A Delsarte–Yudin test of an extended cyclic code of length 27 and dimension 5 over GF(3) as a ground state of 1/(r² + 1) on S⁵³

N = 243 classical particles lie on the unit sphere in ℝ⁵⁴, and r is the chord between two. The energy E sums 1/(r² + 1) over all 29403 pairs, and E₀ is its minimum. The candidate is the sequences of length 26 over GF(3) that obey the linear recurrence with characteristic polynomial z⁵ + 2z⁴ + 2z³ + 2z² + 2, each followed by its sum, with each symbol replaced by a vertex of an equilateral triangle centred at 0 and the whole vector normalized.

Bounds are rounded outwards (lower ones down, upper ones up). Unlike other decimals, differences from a bound (also as percentages) use its printed value, and shares of the slack are rounded so that they add up.

Words that differ in w places have the inner product 1 − (1/18)w. The code is linear, and listing it gives each word's partners as 30 at w = 14, 52 at w = 17, 78 at w = 18, 78 at w = 20, 2 at w = 26, 2 at w = 27.

With t = x·y = 1 − r²/2, a pair has f(t) = 1/(3 − 2t). The zonal polynomials of S⁵³ are P₁ = t, P₂ = (54t² − 1)/53, P₃ = (56t³ − 3t)/53, P₄ = (3248t⁴ − 336t² + 3)/2915, … Decimals are calculated from unrounded values, and then rounded.
t | partners n | f | P₂ | P₃ | P₄
−1/2 | 2 | 1/4 | 25/106 | −11/106 | 122/2915
−4/9 | 2 | 9/35 | 29/159 | −2612/38637 | 83143/3825063
−1/9 | 78 | 9/29 | −1/159 | 187/38637 | −857/3825063
0 | 78 | 1/3 | −1/53 | 0 | 3/2915
1/18 | 52 | 9/26 | −5/318 | −229/77274 | 0.00068401
2/9 | 30 | 9/23 | 5/159 | −38/38637 | −3383/1738665
So E/N = ½ Σ n f = 3780037/93380. The candidate's structure factors S_k = 1 + Σ n P_k are S₁ = 0, S₂ = 0, S₃ = 406/477, S₄ = 275587/236115, so it's a 2-design. Any configuration's S_k are sums of squares, and for h = Σ c_k P_k,
2E/N = 243c₀ − h(1) + Σ n (f − h) + Σ_(k≥1) c_k S_k.
A bound needs h ≤ f and c₁, c₂, … ≥ 0.

In an ideal 3-design, the 242 partners would have Σt = −1, Σt² = 7/2, Σt³ = −1. Gauss quadrature puts them at the roots of 376t² + 106t − 5, that is at −0.3231, 0.0412, with weights 30.09, 211.91. Let h touch f nearby. The divided differences of f at −1/3, −1/3, 0, 0 are
order 0: 3/11, 3/11, 1/3, 1/3
order 1: 18/121, 2/11, 2/9
order 2: 12/121, 4/33
order 3: 8/121
Newton's products expand as
t + 1/3 = 1/3 + P₁
(t + 1/3)² = 7/54 + (2/3) P₁ + (53/54) P₂
(t + 1/3)²t = 1/81 + (83/504) P₁ + (53/81) P₂ + (53/56) P₃
So h = 3293/9801 + (1721/7623) P₁ + (1378/9801) P₂ + (53/847) P₃. The slack f − h = (8/121)(t + 1/3)²t²/(3/2 − t) is nonnegative on [−1, 1). Hence E₀/N ≥ (243c₀ − h(1))/2 = (243 × 3293/9801 − 833/1089)/2, and
40.4398 ≤ E₀/N ≤ 40.4802.

These bounds differ by 0.0404, which is 21% of the 0.193 saved over random positions. Of the slack, 0.6% comes from t = −1/2, 0.2% from t = −4/9, 2.4% from t = −1/9, 1.4% from t = 1/18, 29.3% from t = 2/9 and 66.1% from S₃.

Lower degrees give 40.22 (degree 1, contacts at −0.004) and 40.37 (degree 2, contacts at −1, 0.01).